BC₂¹⁶⁺ as an equilateral triangle, lowest π state: a lower bound from the local energy, built term by term

An electron moves around these fixed nuclei, with positions (x, y, z) in bohr:
  1: charge 5 at (0.81, 0, 0)
  2: charge 6 at (−0.23, 0.6, 0)
  3: charge 6 at (−0.23, −0.6, 0)
E is the lowest level that is odd in z. In atomic units, without the constant repulsion between the nuclei, H = −∇²/2 + V, where V is the sum over the nuclei of −(charge)/(distance from the nucleus). The lowest such state is χ = z times a positive function, as it has no nodes beyond those that its symmetry forces. Since ∇²χ = 0, ∇²(χf) = χΔf, where Δf = ∇²f + 2∇χ·∇f/χ.
A variational calculation with many Gaussians gives E ≈ −14.307 (computed). The task is to prove a lower bound without a basis set.

Terms that are alike share a coefficient, and are written as sums:
  Σ is over all the nuclei
  Σ_A is over nucleus 1
  Σ_B is over nuclei 2 and 3
  Σ_K is over the pairs (1, 2) and (1, 3), 1.2 apart
  Σ_L is over the pair (2, 3), 1.2 apart
Inside a sum, a is the electron's distance from the first nucleus and b from the second. So |∇a| = 1 and Δa = 4/a, and c = ∇a·∇b is the cosine of the angle between the directions to the two nuclei. Also r² = x² + y² + z².

The local energy of φ = χ exp(−S) is
  W = Hφ/φ = V + ΔS/2 − |∇S|²/2.
For any state ψ of this symmetry, integration by parts gives ⟨ψ|H − W|ψ⟩ = ∫|∇ψ − ψ∇φ/φ|²/2 ≥ 0, so E ≥ inf W (Barta's inequality). Here S must be finite inside the region. It may have cusps, but no kink across a surface, which would add a delta function to W. W is concave in the coefficients of S, so optimizing them is a convex problem with one constraint for each configuration, and only a few constraints are active. Adding a multiple of f to S changes W at the rate Δf/2 − ∇S·∇f. It can raise the best bound by at most its coefficient times the sum of these rates, weighted by the active constraints' Lagrange multipliers. Limits are for ε → 0⁺. Where W diverges, the constraint is that its leading coefficient is not negative, and the rates are those of that coefficient. The rates use the printed coefficients. Multipliers and optimized values are only computed. The multipliers add up to 1, apart from those where W diverges, and negligible ones are left out. “Proved” means that W ≥ the bound was verified for all configurations by interval arithmetic on boxes, with 1/r as a coordinate far away, and with each pole bounded through its coefficient. Proved bounds are rounded down, and the gaps and their percentages come from the bounds and E as printed.

Start with S = α Σ_A(a) + β Σ_B(a), a product of orbitals on all the nuclei. W's poles at the nuclei must not be negative, so α ≥ 5/2 and β ≥ 3. But far away all the ∇a are parallel, so |∇S|² tends to at least 289/4, and the best bound is only −289/8. S needs each cusp only near its own nucleus.

Each new term comes from a scan of simple ones, with additive constants sized from the variational calculation. Every candidate in turn is added, with all the coefficients roughly optimized, and one is picked by how close its bound comes to the computed E, with a penalty for a long formula. The other candidates shown are sampled afterwards, favouring those that gain, but leaving out any that beat it or nearly tie. Pairs of the candidates shown are tried too, though some may be skipped. A pair is kept only if it looks clearly better than those tried that include the term picked and have no tiny coefficient. The search also tries dropping a term that it added earlier. These tries are reported only when they are adopted.

Round 1. About 190 candidates are tried for a term γf, including these:
  f = ln(0.5 Σ_A(exp(−6a)) + Σ_B(exp(−6a))).
  f = ln(0.7 Σ_A(exp(−1.5a)) + Σ_B(exp(−1.5a))).
  f = y²/(0.1 + r²), Δf = 2/(0.1 + r²) − 18y²/(0.1 + r²)² + 8r²y²/(0.1 + r²)³.
  f = ln(Σ(1/(2 + a²))), for which, with m for the sum, ∇m = Σ((−2a/(2 + a²)²)∇a), Δm = Σ(8a²/(2 + a²)³ − 10/(2 + a²)²) and Δf = Δm/m − |∇m|²/m².
  f = Σ_L(ab/(a + b)), Δf = Σ_L(4a/(b(a + b)) + 4b/(a(a + b)) + 2c/(a + b) − 2a(3 + c)/(a + b)² − 2b(3 + c)/(a + b)² + 4ab(1 + c)/(a + b)³).
With all the coefficients optimized again:
  f | best γ | bound
  ln(0.5 Σ_A(exp(−6a)) + Σ_B(exp(−6a))) | −0.32 | −16.47
  ln(0.7 Σ_A(exp(−1.5a)) + Σ_B(exp(−1.5a))) | −2.4 | −14.64
  y²/(0.1 + r²) | no gain (meaning under about 1% of what is left to gain)
  ln(Σ(1/(2 + a²))) | no gain
  Σ_L(ab/(a + b)) | 5.3 | −21.21
Keep ln(0.7 Σ_A(exp(−1.5a)) + Σ_B(exp(−1.5a))), so that S = α Σ_A(a) + β Σ_B(a) + γ ln(0.7 Σ_A(exp(−1.5a)) + Σ_B(exp(−1.5a))).
With γ = −2.4, β = 0.34 and α = 0.27, E ≥ −14.65 is proved, which leaves a gap of 0.34 to the computed E.
At the optimum, the active constraints are:
  (1) (0.14, 0, 0.6), 0.90 from nucleus 1: multiplier 0.82
  (2) (−0.36, 0.88, 0), 0.31 from nucleus 2: multiplier 0.18

Round 2. About 180 candidates are tried for a term δf, including these:
  f = Σ_K(a/(2 + b)), Δf = Σ_K(4/(a(2 + b)) − 4a/(b(2 + b)²) − 2c/(2 + b)² + 2a/(2 + b)³).
  f = z²/(0.5 + r²), Δf = 6/(0.5 + r²) − 18z²/(0.5 + r²)² + 8r²z²/(0.5 + r²)³.
  f = Σ_K(1/(a + b)), Δf = Σ_K(−4/(a(a + b)²) − 4/(b(a + b)²) + 4(1 + c)/(a + b)³).
  f = x/(1 + r²)², Δf = 24r²x/(1 + r²)⁴ − 28x/(1 + r²)³.
  f = Σ_L(ln(a + b)), Δf = Σ_L(4/(a(a + b)) + 4/(b(a + b)) − 2(1 + c)/(a + b)²).
With all the coefficients optimized again:
  f | rates at (1), (2) | weighted sum | best δ | bound
  Σ_K(a/(2 + b)) | 0.40, −2.1 | −0.05 | −0.40 | −14.63
  z²/(0.5 + r²) | −2.3, 2.1 | −1.5 | −0.074 | −14.56
  Σ_K(1/(a + b)) | 0.38, 1.6 | 0.60 | 0.14 | −14.57
  x/(1 + r²)² | −0.39, 0.073 | −0.31 | −0.16 | −14.60
  Σ_L(ln(a + b)) | −0.26, −1.0 | −0.39 | −0.32 | −14.52
Keep Σ_L(ln(a + b)), so that S = α Σ_A(a) + β Σ_B(a) + γ ln(0.7 Σ_A(exp(−1.5a)) + Σ_B(exp(−1.5a))) + δ Σ_L(ln(a + b)).
With δ = −0.32, γ = −2.41, β = 0.488 and α = 0.31, E ≥ −14.54 is proved, which leaves a gap of 0.23.
At the optimum, the active constraints are:
  (1) (0.08, 0, 0.59), 0.90 from nuclei 2 and 3: multiplier 0.66
  (2) (−0.43, 0.86, 0), 0.33 from nucleus 2: multiplier 0.13
  (3) (1.3, 0, 0), 0.49 from nucleus 1: multiplier 0.12
  (4) (−0.1, 0, 0), 0.61 from nuclei 2 and 3: multiplier 0.09

Round 3. About 180 candidates are tried for a term ηf, including these:
  f = Σ_K(1/(a + b)).
  f = ln(Σ(exp(−3a))), for which, with m for the sum, ∇m = Σ((−3 exp(−3a))∇a), Δm = Σ((9 − 12/a) exp(−3a)) and Δf = Δm/m − |∇m|²/m².
  f = x/√(1 + r²), Δf = 3r²x/((1 + r²)²√(1 + r²)) − 7x/((1 + r²)√(1 + r²)).
  f = ln(0.7 Σ_A(exp(−6a)) + Σ_B(exp(−6a))).
  f = ln(Σ(exp(−4a))), for which, with m for the sum, ∇m = Σ((−4 exp(−4a))∇a), Δm = Σ((16 − 16/a) exp(−4a)) and Δf = Δm/m − |∇m|²/m².
  f = x/(0.1 + r²)², Δf = 24r²x/(0.1 + r²)⁴ − 28x/(0.1 + r²)³.
With all the coefficients optimized again:
  f | rates at (1), (2), (3), (4) | weighted sum | best η | bound
  Σ_K(1/(a + b)) | 0.35, 1.7, 2.3, −3.6 | 0.40 | 0.058 | −14.510
  ln(Σ(exp(−3a))) | 1.8, −4.3, 1.9, −4.7 | 0.43 | 0.12 | −14.473
  x/√(1 + r²) | −0.26, 1.6, −1.8, 0.59 | −0.13 | −0.10 | −14.519
  ln(0.7 Σ_A(exp(−6a)) + Σ_B(exp(−6a))) | 8.6, −10, 3.0, −1.8 | 4.6 | 0.013 | −14.478
  ln(Σ(exp(−4a))) | 3.5, −6.4, 2.2, −4.5 | 1.3 | 0.047 | −14.463
  x/(0.1 + r²)² | 0.99, −3.0, 3.4, 980 | 89 | 0.000054 | −14.522
Keep ln(Σ(exp(−4a))), so that S = α Σ_A(a) + β Σ_B(a) + γ ln(0.7 Σ_A(exp(−1.5a)) + Σ_B(exp(−1.5a))) + δ Σ_L(ln(a + b)) + η ln(Σ(exp(−4a))).
With η = 0.046, δ = −0.3, γ = −2.62, β = 0.42 and α = 0.26, E ≥ −14.467 is proved, which leaves a gap of 0.16.
At the optimum, the active constraints are:
  (1) (0.56, 0, 0.69), 0.73 from nucleus 1: multiplier 0.49
  (2) (0.07, 0, 0.55), 0.87 from nuclei 2 and 3: multiplier 0.31
  (3) (−0.5, 0.7, 0), 0.29 from nucleus 2: multiplier 0.13
  (4) (−0.2, 0.2, 0), 0.40 from nucleus 2: multiplier 0.07

Round 4. About 170 candidates are tried for a term ζf, including these:
  f = ln(0.5 + r²), Δf = 10/(0.5 + r²) − 4r²/(0.5 + r²)².
  f = ln(Σ(1/(1 + a))), for which, with m for the sum, ∇m = Σ((−1/(1 + a)²)∇a), Δm = Σ(2/(1 + a)³ − 4/(a(1 + a)²)) and Δf = Δm/m − |∇m|²/m².
  f = Σ_A(√(0.5 + a²)), Δf = Σ_A(5/√(0.5 + a²) − a²/((0.5 + a²)√(0.5 + a²))).
  f = Σ_L(1/(a + b)), Δf = Σ_L(−4/(a(a + b)²) − 4/(b(a + b)²) + 4(1 + c)/(a + b)³).
  f = ln(0.03 Σ_A(exp(−2.5a)) + Σ_B(exp(−2.5a))).
  f = x/√(1 + r²).
One more from the sample is left out, because its weighted sum of rates is unreliable.
With all the coefficients optimized again:
  f | rates at (1), (2), (3), (4) | weighted sum | best ζ | bound
  ln(0.5 + r²) | −1.7, 1.4, −2.2, 8.2 | −0.11 | no gain
  ln(Σ(1/(1 + a))) | 0.45, −0.048, −0.41, −1.7 | 0.033 | 0.25 | −14.458
  Σ_A(√(0.5 + a²)) | 0.29, 0.69, −2.5, 1.3 | 0.12 | 0.29 | −14.432
  Σ_L(1/(a + b)) | 0.57, 0.10, 0.14, −5.2 | −0.036 | no gain
  ln(0.03 Σ_A(exp(−2.5a)) + Σ_B(exp(−2.5a))) | 3.4, 0.40, −6.3, −7.6 | 0.44 | 0.046 | −14.452
  x/√(1 + r²) | −0.91, −0.26, 2.6, 1.2 | −0.10 | −0.026 | −14.460
Keep Σ_A(√(0.5 + a²)), so that S = α Σ_A(a) + β Σ_B(a) + γ ln(0.7 Σ_A(exp(−1.5a)) + Σ_B(exp(−1.5a))) + δ Σ_L(ln(a + b)) + η ln(Σ(exp(−4a))) + ζ Σ_A(√(0.5 + a²)).
With ζ = 0.3, η = 0.05, δ = −0.32, γ = −2.67, β = 0.42 and α = −0.009, E ≥ −14.436 is proved, which leaves a gap of 0.13.
At the optimum, the active constraints are:
  (1) (−0.23, 0.53, 0.58), 0.58 from nucleus 2: multiplier 0.35
  (2) (0.43, 0, 0.66), 0.76 from nucleus 1: multiplier 0.35
  (3) (−0.03, 0, 0), 0.63 from nuclei 2 and 3: multiplier 0.17
  (4) (−0.5, 0.9, 0), 0.40 from nucleus 2: multiplier 0.11
  (5) (0.98, 0, 0), 0.17 from nucleus 1: multiplier 0.02

Round 5. About 160 candidates are tried for a term κf, including these:
  f = Σ_L(ln(0.5 + (a − b)²)), Δf = Σ_L(8(a − b)/(a(0.5 + (a − b)²)) − 8(a − b)/(b(0.5 + (a − b)²)) + 4(1 − c)/(0.5 + (a − b)²) + 8(a − b)²(c − 1)/(0.5 + (a − b)²)²).
  f = (x³ − 3xy²)/(1 + r²)³, Δf = −66x³/(1 + r²)⁴ + 198xy²/(1 + r²)⁴ + 48r²x³/(1 + r²)⁵ − 144r²xy²/(1 + r²)⁵.
  f = Σ_L(1/(1 + ab)), Δf = Σ_L(−4a/(b(1 + ab)²) − 4b/(a(1 + ab)²) − 2c/(1 + ab)² + 2a²/(1 + ab)³ + 2b²/(1 + ab)³ + 4abc/(1 + ab)³).
  f = Σ_L((a − b)⁴), Δf = Σ_L(16(a − b)³/a − 16(a − b)³/b + 24(1 − c)(a − b)²).
  f = Σ_L(1/(a + b)).
  f = 1/(0.1 + r²), Δf = 8r²/(0.1 + r²)³ − 10/(0.1 + r²)².
  f = Σ_B(ln(0.5 + a)), Δf = Σ_B(4/(a(0.5 + a)) − 1/(0.5 + a)²).
With all the coefficients optimized again:
  f | rates at (1), (2), (3), (4), (5) | weighted sum | best κ | bound
  Σ_L(ln(0.5 + (a − b)²)) | −1.4, 2.3, 7.2, −4.1, 1.6 | 1.1 | 0.014 | −14.423
  (x³ − 3xy²)/(1 + r²)³ | −0.43, −0.23, 0.00073, −1.2, −1.4 | −0.39 | −0.11 | −14.406
  Σ_L(1/(1 + ab)) | 0.48, 0.53, −1.6, 0.61, 0.98 | 0.17 | 0.11 | −14.417
  Σ_L((a − b)⁴) | 2.3, 0, 0, −15, 0 | −0.85 | no gain
  Σ_L(1/(a + b)) | 0.658, 0.529, −3.73, 1.08, 0.806 | −0.084 | −0.17 | −14.424
  1/(0.1 + r²) | 6.6, 6.7, −490, 5.7, 6.2 | −78 | −0.00041 | −14.427
  Σ_B(ln(0.5 + a)) | −1.0, −1.2, 4.8, −1.5, −2.8 | −0.18 | −0.087 | −14.417
Keep (x³ − 3xy²)/(1 + r²)³, so that S = α Σ_A(a) + β Σ_B(a) + γ ln(0.7 Σ_A(exp(−1.5a)) + Σ_B(exp(−1.5a))) + δ Σ_L(ln(a + b)) + η ln(Σ(exp(−4a))) + ζ Σ_A(√(0.5 + a²)) + κ(x³ − 3xy²)/(1 + r²)³.
With κ = −0.1, ζ = 0.26, η = 0.05, δ = −0.32, γ = −2.625, β = 0.442 and α = 0.04, E ≥ −14.409 is proved, which leaves a gap of 0.10.

In all, S = 0.04 Σ_A(a) + 0.442 Σ_B(a) − 2.625 ln(0.7 Σ_A(exp(−1.5a)) + Σ_B(exp(−1.5a))) − 0.32 Σ_L(ln(a + b)) + 0.05 ln(Σ(exp(−4a))) + 0.26 Σ_A(√(0.5 + a²)) − 0.1(x³ − 3xy²)/(1 + r²)³
gives E ≥ −14.409. The gap is 0.71% of the binding energy, −E.